How much charge puts CH⁶⁺'s 1sσ level at −18?

An electron in ℝ³ has H = −½Δ − λ(6/r_A + 1/r_B) in atomic units, with A and B fixed 0.25 apart. 1sσ is the lowest level with axial angular momentum 0. We enclose the coupling λ at which its energy is −18.

Bounds are rounded outwards (lower ones down, upper ones up), and the denominator ⟨P·WP⟩ is rounded down. Gaps come from the printed bounds.

Put ξ = (r_A+r_B)/0.25, η = (r_B−r_A)/0.25 and ψ = e^(−0.75ξ)P(ξ,η). Times 2r_Ar_B, the equation becomes LP = λWP, with W = 1.75ξ + 1.25η ≥ 0.5 and
LP = −(ξ²−1)(P_ξξ − 1.5P_ξ) − 2ξ(P_ξ − 0.75P) − (1−η²)(P_ηη − 0.5625P) + 2ηP_η.
L is symmetric for the weight e^(−1.5ξ), under which ξ and η are independent, with ⟨ξ⟩ = 5/3, ⟨ξ²⟩ = 29/9, ⟨η²⟩ = 1/3, ⟨η⁴⟩ = 1/5, ⟨η⁶⟩ = 1/7, ⟨η⁸⟩ = 1/9 and ⟨η¹⁰⟩ = 1/11.

λ is the lowest eigenvalue of this problem, and Temple's bound needs a floor ρ under the second. The values of 1/λ are the eigenvalues of the attraction relative to −½Δ + 18. For one charge Z they are (1/6)Z times 1 (once), 1/2, 1/3, …, from hydrogen's levels at m = 0. By Weyl's inequality, the sum's second is at most A's second plus B's first. So 1/λ₂ ≤ (1)(1/2) + (1/6)(1), and ρ = 3/2 will do. Adding the two top ones already gives λ ≥ 6/7.

L acts as
L(1) = 0.5625 + 1.5ξ − 0.5625η²,
L(η) = 2.5625η + 1.5ξη − 0.5625η³,
L(η²) = −2 + 6.5625η² + 1.5ξη² − 0.5625η⁴,
L(η³) = −6η + 12.5625η³ + 1.5ξη³ − 0.5625η⁵,
so P = 17 + 10η + 4η² + η³ has LP = 1.5625 + 25.5ξ + 19.625η + 15ξη + 16.6875η² + 6ξη² + 6.9375η³ + 1.5ξη³ − 2.25η⁴ − 0.5625η⁵ and WP = 29.75ξ + 21.25η + 17.5ξη + 12.5η² + 7ξη² + 5η³ + 1.75ξη³ + 1.25η⁴.
Then ⟨P·LP⟩/⟨P·WP⟩ ≈ 1148.488/1265.373, the mean, is between 0.90762 and 0.90763, so λ ≤ 0.90763. The residual f = LP − 0.91WP is
1.5625 − 1.5725ξ + 0.2875η − 0.925ξη + 5.3125η² − 0.37ξη² + 2.3875η³ − 0.0925ξη³ − 3.3875η⁴ − 0.5625η⁵.
Averaged over η, f² is about 8.436 − 10.14ξ + 3.209ξ², and its exact coefficients give ⟨f²⟩ ≤ 1.88. The variance is at most ⟨f²/W⟩/⟨P·WP⟩, and W ≥ 0.5 puts that under 1.88/(0.5×1265.373) ≤ 0.00298. Temple's bound, mean − variance/(ρ − mean), is λ ≥ 0.90762 − 0.00298/(3/2 − 0.90763) ≥ 0.9025.

Goerisch's device recovers what W ≥ 0.5 wastes: for any polynomial w, ⟨f²/W⟩ ≤ 2⟨fw⟩ − ⟨Ww²⟩ + ⟨(f−Ww)²⟩/0.5. From 3.76 at w = 0, the best w of degrees (0,1) in ξ and η gives 3.00 (λ ≥ 0.90361), (1,2) gives 0.981 (λ ≥ 0.90631), (1,4) gives 0.861 (λ ≥ 0.90647), (2,6) gives 0.588 (λ ≥ 0.90683) and (4,8) gives 0.504 (λ ≥ 0.90694).

At w = 0, dropping any term but the 17 from 17 + 10η + 4η² + η³ leaves [0.235, 0.978] without 10η, [0.768, 0.915] without 4η² and [0.894, 0.908] without η³.

Lehmann's method maximizes Temple's bound over all P of given degrees in ξ and η, still with ρ = 3/2. The small w has the same degrees as P, and the large w, which the gap refers to, one more in ξ and two more in η. Each row raises whichever degree turns out to help more.
degrees | λ ≥ (small w) | λ ≥ (large w) | λ ≤ | gap/λ | time
(0,0) | 0.314 | 0.795 | 0.986 | 21% | 3 ms
(0,1) | 0.831 | 0.890 | 0.914 | 2.6% | 4 ms
(0,2) | 0.9001 | 0.9055 | 0.9078 | 0.25% | 7 ms
(0,3) | 0.90450 | 0.90671 | 0.90759 | 0.097% | 8 ms
(1,3) | 0.90691 | 0.90722 | 0.90738 | 0.018% | 30 ms
(2,3) | 0.907206 | 0.907309 | 0.907362 | 0.0058% | 60 ms
(2,4) | 0.907289 | 0.907334 | 0.907360 | 0.0029% | 90 ms
(3,4) | 0.9073419 | 0.9073521 | 0.9073587 | 0.00073% | 0.2 s
(4,4) | 0.9073533 | 0.9073564 | 0.9073585 | 0.00023% | 0.2 s

By scaling, charges 6 and 1 at the distance 0.25λ have the energy (−18)/λ². By the virial theorem, distance times energy falls as they part, so CH⁶⁺ at 0.25 has 1sσ below (−18)/0.907359 ≤ −19.83.